Lehmann's and Ritz's bounds from two functions for a quadratic-plus-quartic potential on the line

(a) A particle on the line has H = −d²/dx² + V with V = x⁴ + x²/2 (ħ²/2m = 1). E₀ < E₁ < … are its levels among even states. Enclose E₀ and E₁ with 2 × 2 matrices.
(b) As in (a), with V = x⁴ + x².

Bounds, including those on roots, are rounded outwards (lower ones down, upper ones up). Percentage gaps come from the rounded numbers as printed.

(a) By symmetry all formulas are written for x > 0.

The harmonic potential V₀ = 4x² has levels eₙ = 2(4n + 1). Since
  V − V₀ + 25/8 = x⁴ − 7x²/2 + 25/8 = (x² − 7/4)² + 1/16 ≥ 0
min–max gives E₂ ≥ 18 − 25/8 = 119/8.

Put K = H − 119/8, and take χ₁ = φ = e^(−x²) and χ₂ = x²φ. Then Kχ₁ = (x⁴ − 7x²/2 − 103/8)φ and Kχ₂ = (x⁶ − 7x⁴/2 − 39x²/8 − 2)φ. Averaging over the normalized φ², ⟨xⁿ⁺²⟩/⟨xⁿ⟩ = (n + 1)/4, so ⟨x²⟩ = 1/4, ⟨x⁴⟩ = 3/16, ⟨x⁶⟩ = 15/64, ⟨x⁸⟩ = 105/256, ⟨x¹⁰⟩ = 945/1024 and ⟨x¹²⟩ = 10395/4096. Then
  A₁₁ = (χ₁, Kχ₁) = ⟨x⁴ − 7x²/2 − 103/8⟩ = 3/16 − 7/8 − 103/8 = −217/16
  A₁₂ = (χ₁, Kχ₂) = ⟨x⁶ − 7x⁴/2 − 39x²/8 − 2⟩ = 15/64 − 21/32 − 39/32 − 2 = −233/64
  A₂₂ = (χ₂, Kχ₂) = ⟨x⁸ − 7x⁶/2 − 39x⁴/8 − 2x²⟩ = 105/256 − 105/128 − 117/128 − 1/2 = −467/256
  B₁₁ = (Kχ₁, Kχ₁) = ⟨x⁸ − 7x⁶ − 27x⁴/2 + 721x²/8 + 10609/64⟩ = 105/256 − 105/64 − 81/32 + 721/32 + 10609/64 = 47241/256
  B₁₂ = (Kχ₁, Kχ₂) = ⟨x¹⁰ − 7x⁸ − 11x⁶/2 + 481x⁴/8 + 4465x²/64 + 103/4⟩ = 945/1024 − 735/256 − 165/128 + 1443/128 + 4465/256 + 103/4 = 52457/1024
  B₂₂ = (Kχ₂, Kχ₂) = ⟨x¹² − 7x¹⁰ + 5x⁸/2 + 241x⁶/8 + 2417x⁴/64 + 39x²/2 + 4⟩ = 10395/4096 − 6615/1024 + 525/512 + 3615/512 + 7251/1024 + 39/8 + 4 = 82411/4096
and the overlaps are S = [[1, 1/4], [1/4, 3/16]]. A is negative definite, with determinant 23525/2048.

Write E = 119/8 − s. Ritz's det(A + sS) = 0 is 256s² − 5216s + 23525 = 0, with roots of at least 13.6357 and 6.7392. Lehmann's det(B + sA) = 0 is 6022400s² − 123998176s + 570720601 = 0, with roots of at most 13.6438 and 6.9458. The latter is Ritz's method for 1/K on the vectors Kχ, and gives lower bounds on E₀ and E₁, since K has no third negative level.

So 1.2312 ≤ E₀ ≤ 1.2393 and 7.9292 ≤ E₁ ≤ 8.1358, gaps of 0.12% and 3.0% of the numerical spacing. The uncertified numerical values are 1.23335 and 8.06654.

(b) The harmonic potential V₀ = 4x² has levels eₙ = 2(4n + 1). Since
  V − V₀ + 9/4 = x⁴ − 3x² + 9/4 = (x² − 3/2)² ≥ 0
min–max gives E₂ ≥ 18 − 9/4 = 63/4.

Put K = H − 63/4, and take χ₁ = φ = e^(−x²) and χ₂ = x²φ. Then Kχ₁ = (x⁴ − 3x² − 55/4)φ and Kχ₂ = (x⁶ − 3x⁴ − 23x²/4 − 2)φ. Averaging over the normalized φ², ⟨xⁿ⁺²⟩/⟨xⁿ⟩ = (n + 1)/4, so ⟨x²⟩ = 1/4, ⟨x⁴⟩ = 3/16, ⟨x⁶⟩ = 15/64, ⟨x⁸⟩ = 105/256, ⟨x¹⁰⟩ = 945/1024 and ⟨x¹²⟩ = 10395/4096. Then
  A₁₁ = (χ₁, Kχ₁) = ⟨x⁴ − 3x² − 55/4⟩ = 3/16 − 3/4 − 55/4 = −229/16
  A₁₂ = (χ₁, Kχ₂) = ⟨x⁶ − 3x⁴ − 23x²/4 − 2⟩ = 15/64 − 9/16 − 23/16 − 2 = −241/64
  A₂₂ = (χ₂, Kχ₂) = ⟨x⁸ − 3x⁶ − 23x⁴/4 − 2x²⟩ = 105/256 − 45/64 − 69/64 − 1/2 = −479/256
  B₁₁ = (Kχ₁, Kχ₁) = ⟨x⁸ − 6x⁶ − 37x⁴/2 + 165x²/2 + 3025/16⟩ = 105/256 − 45/32 − 111/32 + 165/8 + 3025/16 = 52537/256
  B₁₂ = (Kχ₁, Kχ₂) = ⟨x¹⁰ − 6x⁸ − 21x⁶/2 + 113x⁴/2 + 1361x²/16 + 55/2⟩ = 945/1024 − 315/128 − 315/128 + 339/32 + 1361/64 + 55/2 = 56689/1024
  B₂₂ = (Kχ₂, Kχ₂) = ⟨x¹² − 6x¹⁰ − 5x⁸/2 + 61x⁶/2 + 721x⁴/16 + 23x² + 4⟩ = 10395/4096 − 2835/512 − 525/512 + 915/128 + 2163/256 + 23/4 + 4 = 87339/4096
and the overlaps are S = [[1, 1/4], [1/4, 3/16]]. A is negative definite, with determinant 25805/2048.

Write E = 63/4 − s. Ritz's det(A + sS) = 0 is 256s² − 5472s + 25805 = 0, with roots of at least 14.351 and 7.0239. Lehmann's det(B + sA) = 0 is 6606080s² − 142734048s + 687443161 = 0, with roots of at most 14.3596 and 7.2469.

So 1.3904 ≤ E₀ ≤ 1.3990 and 8.5031 ≤ E₁ ≤ 8.7261, gaps of 0.12% and 3.1% of the numerical spacing. The uncertified numerical values are 1.39235 and 8.65505.